Effective mass along ∇x from the ground state's density, in a hexagonal lattice with space group P6̄m2

In the infinite continuum, H = −∇² + (∇²√ρ)/√ρ has ground state √ρ, where

ρ = 1 − 0.25 C₁ + 0.2 C₂
C₁ = [cos x + cos y + cos(x − y)] cos z
C₂ = [sin x − sin y − sin(x − y)] cos z

The coordinates are the phases of the reciprocal basis vectors, in which ∇² = ∂x² + ∂x∂y + ∂y² + 1.5∂z². For small k along ∇x the lowest band is φ|k|². Bound φ = m/m*, which is also a mean-field condensate's superfluid fraction at this density.

Bounds and percentage ranges are rounded outwards (lower limits down, upper ones up). Percentages come from the printed numbers.

For periodic u, the state √ρ exp(iκ(x + u)) has energy κ²J, where J = ⟨ρ|∇(x + u)|²⟩ is a mean over the cell. The best u is exact to order κ², so φ = min J. Subdividing the cell proves 0.1 ≤ ρ ≤ 1.9, so φ ≥ 0.1. By Cauchy–Schwarz, any conserved current also gives a lower bound. A uniform one gives φ ≥ 1/⟨1/ρ⟩ ≥ 0.89. At fixed x, ρ averages to 1, so no u(x) improves on φ ≤ 1.

Any u has a residual r = ∇·ρ∇(x + u), and correcting it would lower J by exactly ⟨r (−∇·ρ∇)⁻¹ r⟩. Replacing ρ there by its extremes puts the minimum between J − R/0.1 and J − R/1.9, where R = ⟨r (−∇²)⁻¹ r⟩. These 27 waves are needed, with −∇²f = tf:

wave | t | mean square
f₁ = cos x cos z | 2.5 | 1/4
f₂ = sin x cos z | 2.5 | 1/4
f₃ = cos y cos z + cos(x − y) cos z | 2.5 | 1/2
f₄ = sin y cos z + sin(x − y) cos z | 2.5 | 1/2
f₅ = cos x | 1 | 1/2
f₆ = sin x | 1 | 1/2
f₇ = cos y + cos(x − y) | 1 | 1
f₈ = sin y + sin(x − y) | 1 | 1
f₉ = cos(2x − y) + cos(x + y) | 3 | 1
f₁₀ = sin(2x − y) + sin(x + y) | 3 | 1
f₁₁ = cos(x − 2y) | 3 | 1/2
f₁₂ = cos 2x | 4 | 1/2
f₁₃ = sin 2x | 4 | 1/2
f₁₄ = cos 2y + cos(2x − 2y) | 4 | 1
f₁₅ = sin 2y + sin(2x − 2y) | 4 | 1
f₁₆ = cos 2z | 6 | 1/2
f₁₇ = cos x cos 2z | 7 | 1/4
f₁₈ = sin x cos 2z | 7 | 1/4
f₁₉ = cos y cos 2z + cos(x − y) cos 2z | 7 | 1/2
f₂₀ = sin y cos 2z + sin(x − y) cos 2z | 7 | 1/2
f₂₁ = cos(2x − y) cos 2z + cos(x + y) cos 2z | 9 | 1/2
f₂₂ = sin(2x − y) cos 2z + sin(x + y) cos 2z | 9 | 1/2
f₂₃ = cos(x − 2y) cos 2z | 9 | 1/4
f₂₄ = cos 2x cos 2z | 10 | 1/4
f₂₅ = sin 2x cos 2z | 10 | 1/4
f₂₆ = cos 2y cos 2z + cos(2x − 2y) cos 2z | 10 | 1/2
f₂₇ = sin 2y cos 2z + sin(2x − 2y) cos 2z | 10 | 1/2

∇x·∇C₁ = −f₂ − 0.5 f₄ and ∇x·∇C₂ = f₁ − 0.5 f₃. So u = 0 has r = 0.2 f₁ + 0.25 f₂ − 0.1 f₃ + 0.125 f₄ and R = 0.2²×(1/4)/2.5 + 0.25²×(1/4)/2.5 + 0.1²×(1/2)/2.5 + 0.125²×(1/2)/2.5 ≈ 0.015375, giving 0.846 ≤ φ ≤ 0.992, which gains nothing from below. Next vary u in f₁, f₂, f₃ and f₄.

−∇·(C₁∇f₁) = (1/8) f₇ + (3/8) f₉ + (1/2) f₁₂ + (3/4) f₁₆ + (7/8) f₁₉ + (9/8) f₂₁ + (5/4) f₂₄
−∇·(C₂∇f₁) = (1/8) f₈ − (3/8) f₁₀ + (1/2) f₁₃ + (7/8) f₂₀ − (9/8) f₂₂ + (5/4) f₂₅
−∇·(C₁∇f₂) = (1/8) f₈ + (3/8) f₁₀ + (1/2) f₁₃ + (7/8) f₂₀ + (9/8) f₂₂ + (5/4) f₂₅
−∇·(C₂∇f₂) = −(1/8) f₇ + (3/8) f₉ − (1/2) f₁₂ + (3/4) f₁₆ − (7/8) f₁₉ + (9/8) f₂₁ − (5/4) f₂₄
−∇·(C₁∇f₃) = (1/4) f₅ + (1/8) f₇ + (3/8) f₉ + (3/4) f₁₁ + (1/2) f₁₄ + (3/2) f₁₆ + (7/4) f₁₇ + (7/8) f₁₉ + (9/8) f₂₁ + (9/4) f₂₃ + (5/4) f₂₆
−∇·(C₂∇f₃) = −(1/4) f₆ + (1/8) f₈ + (3/8) f₁₀ − (1/2) f₁₅ − (7/4) f₁₈ + (7/8) f₂₀ + (9/8) f₂₂ − (5/4) f₂₇
−∇·(C₁∇f₄) = (1/4) f₆ − (1/8) f₈ + (3/8) f₁₀ + (1/2) f₁₅ + (7/4) f₁₈ − (7/8) f₂₀ + (9/8) f₂₂ + (5/4) f₂₇
−∇·(C₂∇f₄) = (1/4) f₅ + (1/8) f₇ − (3/8) f₉ − (3/4) f₁₁ + (1/2) f₁₄ − (3/2) f₁₆ + (7/4) f₁₇ + (7/8) f₁₉ − (9/8) f₂₁ − (9/4) f₂₃ + (5/4) f₂₆

With coefficients c₁, c₂, c₃ and c₄, J = 1 − 0.1 c₁ − 0.125 c₂ + 0.1 c₃ − 0.125 c₄ + 0.625 c₁² + 0.625 c₂² + 1.25 c₃² + 1.25 c₄². Near its minimum, u = 0.08 f₁ + 0.1 f₂ − 0.04 f₃ + 0.05 f₄ has J ≈ 0.98463 and
r = −0.005 f₅ + 0.001125 f₆ + 0.0025 f₇ + 0.0005625 f₈ + 0.0230625 f₁₀ + 0.02 f₁₂ + 0.0045 f₁₃ − 0.01 f₁₄ + 0.00225 f₁₅ − 0.035 f₁₇ + 0.007875 f₁₈ + 0.0175 f₁₉ + 0.0039375 f₂₀ + 0.0691875 f₂₂ + 0.05 f₂₄ + 0.01125 f₂₅ − 0.025 f₂₆ + 0.005625 f₂₇.
Then R ≈ 0.000709 (its largest parts being 38% from f₂₂, 25% from f₁₀ and 8.8% from f₂₄), so 0.9775 ≤ φ ≤ 0.9843. The best u has the symmetry of ∇x·∇ρ, and all such waves up to a cutoff give:

symmetrized waves in u | J ≤ | φ ≥ | φ ≤ | width/(1 − φ) | time
9 with t ≤ 2.5 | 0.9847 | 0.9776 | 0.9843 | 41% | 0.9 ms
23 with t ≤ 5.5 | 0.9844 | 0.9795 | 0.9841 | 28% | 5 ms
55 with t ≤ 10.5 | 0.98381 | 0.98336 | 0.98379 | 2.6% | 2 ms
130 with t ≤ 20.5 | 0.983751 | 0.983677 | 0.983747 | 0.43% | 7 ms
290 with t ≤ 37.5 | 0.983741 | 0.983728 | 0.983741 | 0.080% | 11 ms
641 with t ≤ 65.5 | 0.9837390 | 0.9837376 | 0.9837390 | 0.0086% | 46 ms

So 1.0165297 ≤ m*/m ≤ 1.0165313. Second order in ρ − 1 gives 1 − 0.015375, which is provably too high, by 5.4% to 5.5% of 1 − φ. Along ∇z, φ lies in [0.9495, 0.9496], so that direction is heavier.

Changing the modulation gives:

ρ | second order | certified φ
1 − 0.125 C₁ + 0.1 C₂ | 0.9962 | [0.9961, 0.9962]
1 + 0.2 C₂ | 0.9940 | [0.9938, 0.9939]
1 − 0.25 C₁ | 0.9906 | [0.9903, 0.9904]